Spin conditions in density-matrix bounds: OsH, (9e, 7o)

The bond length is set to 1.59 Å. H is the Coulomb Hamiltonian of 9 electrons in the 7 natural orbitals of a CASSCF/def2-SVP (core potential on Os) solution, averaged equally over ²B₁ and ⁴A₂, with 4 inner orbitals (2 a₁, 1 b₁, 1 b₂) kept full. This finite model is defined by its integrals in double precision, and its lower bounds say nothing about the continuum.

Orbitals (C2v labels; main atomic weights):
1 (a₁): σ; H 1s 61%, Os 5d 25%
2 (b₂), 3 (b₁): Os 5dπ
4 (a₁): on Os; Os 5d 67%, Os 6s 33%
5 (a₂): Os 5dδ
6 (a₁): on Os; Os 5d 81%, Os 6s 19%
7 (a₁): σ*; H 1s 37%, Os 6s 33%

The determinant Φ with occupations |2212020⟩ and unpaired spins up lies at −90.2817 hartree. E is H's lowest doublet eigenvalue, in millihartree (mEh) from there, and −E will be called the correlation energy. How much does each way of imposing the spin tighten the lower bound, and can the bounds order the doublet and the quartet of this H?

Energy bounds are rounded outwards (lower ones down, upper ones up). The gaps and percentages that follow come from the printed numbers.

⟨H⟩ is linear in the one- and two-electron density matrices (the moments), so its minimum under conditions that every state obeys is a lower bound, here certified in interval arithmetic. The minimizing moments are called the optimum. With annihilators a, occupations n = a†a and their total N, ⟨B†B⟩ ≥ 0 for any linear combination B of monomials aa (D), a†a† (Q) or a†a (G). For aaa (T1) or a†aa (T2), the three-electron terms cancel in ⟨B†B + BB†⟩ ≥ 0. T2′ is ⟨B†B + CC†⟩ ≥ 0, where C is of type a†aa and B adds single annihilators to it.

Full CI (120 ²B₁ functions) gives a state Ψ with the leading weights |2122110⟩ 0.434, |2211210⟩ 0.395, |2212020⟩ 0.134, |0122112⟩ 0.0089, |0211212⟩ 0.0078, |2212200⟩ 0.0061 and occupations 1.955, 1.548, 1.447, 1.590, 1.276, 1.136, 0.047. Φ has little weight in it, so the correlation energy here includes a change of configuration. Another doublet lies only about 1.3 mEh higher, so an optimum may resemble a mixture of states more than Ψ. Ψ proves E ≤ −69.670 and is numerically exact, so a lower bound's gap to that is its own slack. The lowest quartet (⁴A₂, led by |2221110⟩ 0.896, |2111220⟩ 0.042) is at most −104.622 and the lowest sextet (⁶A₁, led by |2112111⟩ 0.508, |2111121⟩ 0.462) is at most 137.0.

With only ⟨X(N − 9)⟩ = 0, for X = 1 or a†a, every spin is admitted, so the quartet caps the bound at −104.622. ⟨X(S_z − 1/2)⟩ = 0 admits every S ≥ 1/2, so the quartet caps that bound at −104.622. ⟨S²⟩ = 3/4 can also be put on spin-averaged moments. One can also fix ⟨S²⟩ together with any S_z of the doublet. In the top component, S_z = 1/2, which is Ψ's and has 5 ↑ and 4 ↓ electrons, ⟨S₋S₊⟩ = 3/4 − 1/2×3/2 = 0, so ⟨XS₊⟩ = 0 as well.

Lower bounds on E, with gaps over the correlation energy:
imposed | moments | DQG | DQG+T1 | DQG+T1+T2′ | seconds | ⟨S²⟩ at DQG
no spin | 215 | −121.1 (74%) | −118.2 (70%) | −106.3 (53%) | 0.05/0.1/0.5 | 3.51
S², averaged | 215 | −98.3 (41%) | −95.4 (37%) | −76.29 (9.5%) | 0.05/0.1/0.5 | 0.75
S_z = 1/2 alone | 513 | −119.7 (72%) | −116.5 (67%) | −105.1 (51%) | 0.2/0.3/2.3 | 3.60
S², S_z = 1/2, S₊ | 513 | −92.4 (33%) | −89.41 (28%) | −70.642 (1.4%) | 0.2/0.3/2.1 | 0.75

The top component closes 21% of the averaged DQG gap. In a true doublet, the projection theorem gives that component's n↑, n↓ = n/2 ± 2/3 ⟨s·S⟩ for an orbital with occupation n and spin s. At the DQG optima (uncertified):
orbital | n↑, n↓ in Ψ | top component | averaged n | averaged ⟨s·S⟩ | implied n↑, n↓
1 | 0.978, 0.977 | 0.971, 0.970 | 1.931 | −0.059 | 0.926, 1.005
2 | 0.702, 0.846 | 0.818, 0.657 | 1.466 | 0.047 | 0.764, 0.702
3 | 0.876, 0.572 | 0.826, 0.653 | 1.467 | 0.062 | 0.775, 0.692
4 | 0.740, 0.850 | 0.798, 0.619 | 1.414 | 0.127 | 0.792, 0.622
5 | 0.801, 0.476 | 0.771, 0.516 | 1.310 | 0.339 | 0.881, 0.429
6 | 0.880, 0.257 | 0.785, 0.554 | 1.349 | 0.235 | 0.831, 0.518
7 | 0.024, 0.023 | 0.031, 0.030 | 0.062 | −0.001 | 0.030, 0.032
No doublet has n₁↓ = 1.005.

With S_z = 1/2 alone, the DQG optimum breaks ⟨XS₊⟩ = 0 for X = a†₅↓a₅↑.
term of XS₊ | Ψ | that optimum
a†₁↑a†₅↓a₅↑a₁↓ | 0.000 | −0.002
a†₂↑a†₅↓a₅↑a₂↓ | −0.133 | 0.098
a†₃↑a†₅↓a₅↑a₃↓ | 0.000 | 0.095
a†₄↑a†₅↓a₅↑a₄↓ | −0.001 | 0.142
n₅↓ − n₅↑n₅↓ | 0.062 | 0.242
a†₅↓a†₆↑a₆↓a₅↑ | 0.073 | 0.146
a†₅↓a†₇↑a₇↓a₅↑ | 0.000 | −0.001
sum | 0.001 (0 before rounding) | 0.720

Even in the top component, the DQG optimum violates T1, for example on orbitals 1 [σ], 4, 6 [on Os] and 7 [σ*]. Take B₁ = a₇↓a₆↑a₁↓ and B₂ = a₇↓a₄↑a₁↓ (braces are anticommutators).
rounded mean of | Ψ | DQG
{B₁†, B₁} = n₁↓n₆↑n₇↓ + (1−n₁↓)(1−n₆↑)(1−n₇↓) = 1 − n₁↓ − n₆↑ − n₇↓ + n₁↓n₆↑ + n₁↓n₇↓ + n₆↑n₇↓ | 0.002 | −0.001
{B₂†, B₂} = n₁↓n₄↑n₇↓ + (1−n₁↓)(1−n₄↑)(1−n₇↓) | 0.002 | −0.002
{B₁†, B₂} = [n₁↓n₇↓ − (1−n₁↓)(1−n₇↓)]a†₆↑a₄↑ = −(1 − n₁↓ − n₇↓)a†₆↑a₄↑ | 0.000 | 0.006
The last column's −0.002 for B₂ is already impossible, and the cross term makes it worse. For B = B₁ − B₂, ⟨B†B + BB†⟩ = −0.001 − 0.002 − 2×0.006 = −0.015, against 0.004 in Ψ. Alone, this 2×2 block gains next to nothing.

There too, the DQG optimum violates T2, for example on orbitals 2 [Os 5dπ] and 4, 6 [on Os]. For B = a†₆↑a₄↓a₂↓, {B†, B} = n₂↓n₄↓(1−n₆↑) + (1−n₂↓)(1−n₄↓)n₆↑ = n₆↑ + n₂↓n₄↓ − n₂↓n₆↑ − n₄↓n₆↑ has the mean 0.008 in Ψ, but −0.061 in that optimum. Alone, this inequality gives E ≥ −92.2, closing 0.9% of the gap.

With averaged moments, the DQG optimum violates T1, for example on orbitals 1 [σ], 4 [on Os] and 7 [σ*]. For B = a₇↑a₄↑a₁↑, {B†, B} = n₁↑n₄↑n₇↑ + (1−n₁↑)(1−n₄↑)(1−n₇↑) = 1 − n₁↑ − n₄↑ − n₇↑ + n₁↑n₄↑ + n₁↑n₇↑ + n₄↑n₇↑ has the mean 0.002 in the averaged Ψ, but −0.010 in that optimum.

The quartet is bounded with averaged moments and ⟨S²⟩ = 15/4. With the top component's bounds and the two trial energies, that encloses its height above the doublet.
conditions | quartet ≥ | at least | at most
DQG | −120.46 | −120.46 − (−69.670) = −50.790 | −104.622 − (−92.4) = −12.222
DQG+T1 | −117.21 | −117.21 − (−69.670) = −47.540 | −104.622 − (−89.41) = −15.212
DQG+T1+T2′ | −106.123 | −106.123 − (−69.670) = −36.453 | −104.622 − (−70.642) = −33.980
DQG proves that the quartet is the lower of the two in these orbitals, and the last rung pins the splitting to a width of 2.473, or 7.1% of the trial energies' difference.